Bounds on the charge dispersion of a superconducting island with Josephson energy −20 cos φ + 0.6 cos 2φ

A superconducting island has H = 4(n − g)² + V in units of its charging energy e²/2C, with V = −20 cos φ + 0.6 cos 2φ. The phase φ has period 2π, and n = −i d/dφ counts Cooper pairs, with no cut-off. The offset charge is g. V has a local minimum of −19.4 at φ = 0; a local maximum of 20.6 at φ = π. Bound the charge dispersion, Δ, which is the ground energy at g = ½ minus that at g = 0.

Bounds, including derived ones, are rounded outwards (lower ones down, upper ones up). Percentages and the relative width of Δ's interval come from the printed numbers.

Gauging g away makes ψ periodic at g = 0 and antiperiodic at g = ½. Let E₀ be the lowest periodic level, and E₊ and E₋ the lowest even and odd antiperiodic ones, so that Δ = min(E₊, E₋) − E₀. In z = cos φ, V = 1.2z² − 20z − 0.6. Each of these states has the sign of a known function G, so μₜ = ∫zᵗ Gψ dφ are moments of a positive measure (Handy and Bessis). Write (H − E)Gh = GR, with primes for d/dz. Then ∫GRψ = 0 for h = zᵗ is their recursion, and their Hankel minors are nonnegative.
For E₀, with G = 1 and μ₀ = 1:
  R = (4z² − 4)h″ + 4zh′ + (1.2z² − 20z − 0.6 − E)h
  1.2μₜ₊₂ − 20μₜ₊₁ + [0.2(20t² − 3) − E]μₜ − 4t(t − 1)μₜ₋₂ = 0
  μ₂ = (3 + 5E + 100μ₁)/6
  μ₃ = (150 + 250E + 4949μ₁ + 15Eμ₁)/18
  μ₄ = (15027 + 23890E + 75E² + 471800μ₁ + 3000Eμ₁)/108
  μ₂ − μ₁² = (3 + 5E + 100μ₁ − 6μ₁²)/6 ≥ 0
For E₊, with G = cos(φ/2) and μ₀ = 1:
  R = (4z² − 4)h″ + (8z − 4)h′ + (1.2z² − 20z + 0.4 − E)h
  1.2μₜ₊₂ − 20μₜ₊₁ + [0.4(10t² + 10t + 1) − E]μₜ − 4tμₜ₋₁ − 4t(t − 1)μₜ₋₂ = 0
  μ₂ = (−2 + 5E + 100μ₁)/6
  μ₃ = (−40 + 250E + 4874μ₁ + 15Eμ₁)/18
  μ₄ = (−2548 + 23140E + 75E² + 451520μ₁ + 3000Eμ₁)/108
  μ₂ − μ₁² = (−2 + 5E + 100μ₁ − 6μ₁²)/6 ≥ 0
For E₋, with G = sin(φ/2) and μ₀ = 1:
  R = (4z² − 4)h″ + (8z + 4)h′ + (1.2z² − 20z + 0.4 − E)h
  1.2μₜ₊₂ − 20μₜ₊₁ + [0.4(10t² + 10t + 1) − E]μₜ + 4tμₜ₋₁ − 4t(t − 1)μₜ₋₂ = 0
  μ₂ = (−2 + 5E + 100μ₁)/6
  μ₃ = (−160 + 250E + 4874μ₁ + 15Eμ₁)/18
  μ₄ = (−14548 + 23140E + 75E² + 450080μ₁ + 3000Eμ₁)/108
  μ₂ − μ₁² = (−2 + 5E + 100μ₁ − 6μ₁²)/6 ≥ 0

An h with R > 0 contradicts this, and so excludes E. For G = 1 and E = −13.634,
  h = −z⁶ − 200z⁵ − 1600z⁴ − 7100z³ − 17950z² − 22930z − 11013
  h′ = −6z⁵ − 1000z⁴ − 6400z³ − 21300z² − 35900z − 22930
  h″ = −30z⁴ − 4000z³ − 19200z² − 42600z − 35900
  R = −1.2z⁸ − 220z⁷ + 1922.966z⁶ + 873.2z⁵ − 2674.4z⁴ − 657.4z³ + 1024.1z² + 70.38z + 56.558
R is positive for −1 < z < 1, with minimum 55 at z ≈ −0.0335. Here h < 0, so the local energy E + R/h is below E, and E₀ < −13.634.
For G = cos(φ/2) and E = −13.642,
  h = z⁶ + 300z⁵ + 3000z⁴ + 17000z³ + 54600z² + 89800z + 56700
  h′ = 6z⁵ + 1500z⁴ + 12000z³ + 51000z² + 109200z + 89800
  h″ = 30z⁴ + 6000z³ + 36000z² + 102000z + 109200
  R = 1.2z⁸ + 340z⁷ − 2217.958z⁶ + 588.6z⁵ + 1526z⁴ − 1526z³ + 1133.2z² + 571.6z + 181.4
R is positive for −1 < z < 1, with minimum 130 at z ≈ −0.177. As h > 0 too, the local energy E + R/h exceeds E, and E₊ > −13.642 (Barta).
The table has the best bounds found as more moments are used, each with an exactly checked h. Diagonalization guides the search for E.

moments up to | E₀ | E₊ | E₋ | Δ | seconds
z⁴ | [−14.6, −11.6] | [−14.08, −12.6] | [−5.6, 0.5] | ≤ 2 | 0.09
z⁶ | [−13.653, −13.622] | [−13.6410, −13.6332] | [−2.572, −2.502] | ≤ 0.0198 | 0.1
z⁸ | [−13.6384193, −13.6384152] | [−13.6379331, −13.6379272] | [−2.532813, −2.532794] | [0.0004821, 0.0004921] | 0.1
z¹⁰ | [−13.638417421, −13.638417337] | [−13.637929768, −13.637929758] | [−2.53280511, −2.53280496] | [0.000487569, 0.000487663] | 0.2

The last interval for Δ has a width of 1.9×10⁻⁴ times its midpoint. At g = ½ the ground state is even about φ = 0 in this gauge, and the first excitation energy lies in [11.105124648, 11.105124808].

The same method gives Δ as the capacitance is scaled, with V and the unit of energy kept. The factor 3 was not tried, as diagonalization gives too small a Δ there. The semiclassical estimate is 2ω exp(−S)/√(eπ), where ω is a well's harmonic quantum and S the action under the barrier at ω/2 above the minimum.

factor | Δ | ω | S | estimate | against the nearer bound
0.5 | [0.021330, 0.021342] | 16.78 | 6.196 | 0.0234 | 9.6% above
1 | [0.000487569, 0.000487663] | 11.87 | 9.658 | 5.19×10⁻⁴ | 6.4% above
2 | [0.0000024534, 0.0000024559] | 8.390 | 14.622 | 2.56×10⁻⁶ | 4.2% above